The transverse-field Ising model on a truncated tetrahedron with capped hexagons, at Γ = 3

With Pauli matrices on 16 sites, H = C − Γ Σ Xᵢ and C = Σ J ZᵢZⱼ over 42 bonds:
J = 1 on 1–2, 1–3, 1–6, 2–3, 2–12, 3–4, 4–8, 4–9, 6–7, 6–14, 7–8, 7–14, 8–9, 9–11, 11–12, 11–16, 12–16, 14–16
J = −1 on the path 12–13–…–16, 1–5, 1–13, 2–10, 2–13, 3–5, 3–10, 4–5, 4–10, 5–6, 5–7, 5–8, 6–13, 7–15, 8–15, 9–10, 9–15, 10–11, 10–12, 11–15, 13–16
Bound the lowest energy E₀.

Bounds are rounded outwards (lower ones down, upper ones up), and the values g(b) are rounded down before they are summed. Errors come from the printed bounds.

C is least, −14, in 150 configurations, such as {2,4,6,11} down, which frustrates 1–3, 2–10, 2–13, 4–5, 4–10, 5–6, 6–13, 7–8, 7–14, 8–9, 10–11, 11–15, 12–16, 14–16. So −14 − 16×3 = −62 ≤ E₀ ≤ −48, the energy with every X = 1. Give each site half of its bonds' energy, of size at most ½Σ|J|. Xᵢ anticommutes with that, so E₀ ≥ −12×√(3² + 2.5²) − 4×√(3² + 3²) ≥ −63.833. That ignores frustration. Sharing out only 0.4C, and bounding the rest by C's minimum, E₀ ≥ −0.6×14 − 12×√(3² + 1²) − 4×√(3² + 1.2²) ≥ −59.272.

No off-diagonal element is positive, so E₀ ≥ min Hψ/ψ over configurations, for any ψ > 0 (Barta). Take ψ = r^(C/2) with r = 0.879. If flipping site i raises C by 2bᵢ, then Hψ/ψ = Σ g(bᵢ) with g(b) = −b/2 − 3×0.879ᵇ, which is at least −4.384 at b = 6, −4.075 at 5, −3.791 at 4, −3.538 at 3, −3.318 at 2, −3.137 at 1, −3 at 0, −2.913 at −1, −2.883 at −2, −2.918 at −3, −3.026 at −4, −3.218 at −5, −3.505 at −6. The worst configuration at 7 of the 24 values of C:
C | configurations | down spins of the worst | Hψ/ψ
−14 | 150 | {2,4,6,11} | g(4) + 4g(3) + 2g(2) + 8g(1) + g(0) ≥ −52.675
−12 | 1000 | {1,4,7} | 3g(4) + 3g(3) + 6g(1) + g(0) + 3g(−1) ≥ −52.548
−10 | 2880 | {1,2,4,7,11,14} | 2g(5) + 4g(3) + 2g(1) + 4g(0) + 4g(−1) ≥ −52.228
2 | 6684 | {1,2,4,6,8,11,12,14} | 4g(5) + g(0) + 4g(−1) + 2g(−2) + 4g(−3) + g(−4) ≥ −51.416
10 | 1962 | {4,5,6,10,13} | g(6) + 2g(5) + 4g(−1) + g(−2) + 4g(−3) + 2g(−4) + 2g(−5) ≥ −51.229
18 | 302 | {5,10} | 2g(6) + 2g(−1) + 8g(−3) + 2g(−5) + 2g(−6) ≥ −51.384
42 | 2 | {5,10,13,15} | 12g(−5) + 4g(−6) ≥ −52.636
The other 17 values of C give at least −52.492, so Barta's bound is E₀ ≥ −52.675.

The eigenvector certifies −50.72027 ≤ E₀ ≤ −50.72026. It has mean X ≈ 0.95, and weight ≈ 0.014 on the 150 minima of C. Optimized Barta and Rayleigh bounds, with sizes counted after symmetry, and errors from that upper end relative to the 2.72026 that it gains below −48:
  log ψ ∝ C (1 parameter): −52.667 (72%) and −50.689 (1.1%)
  a weight per bond (3 parameters, 0.1 s): −52.660 (71%) and −50.689 (1.1%)
  + ZᵢZⱼ at distance 2 (7 parameters, 0.2 s): −51.215 (18%) and −50.7187 (0.057%)
  + all ZᵢZⱼ (9 parameters, 0.2 s): −51.048 (12%) and −50.7196 (0.024%)
  + any function of each bᵢ (16 parameters, 0.5 s): −50.807 (3.2%) and −50.7202 (<0.01%)
Minimizing ⟨H⟩ subject only to ⟨O†O⟩ ≥ 0 needs no enumeration. It gives −50.817 (3.6%; 29 moments) with O spanned by 1 and single Paulis, −50.817 (3.6%; 91 moments, 0.1 s) with bond ZZ too and −50.7247 (0.16%; 796 moments, 5 s) with all bond strings.

The two simple lower bounds at other fields, each retuned, with wC shared out among the sites and the rest bounded by C's minimum:
Γ | w | anticommutation ≥ | r | Barta ≥ | E₀ ≤
0.25 | 0.05 | −17.83 | 0.605 | −15.90 | −14.74
1 | 0.15 | −29.11 | 0.764 | −24.41 | −21.87
10 | 1 | −165.46 | 0.955 | −162.00 | −160.95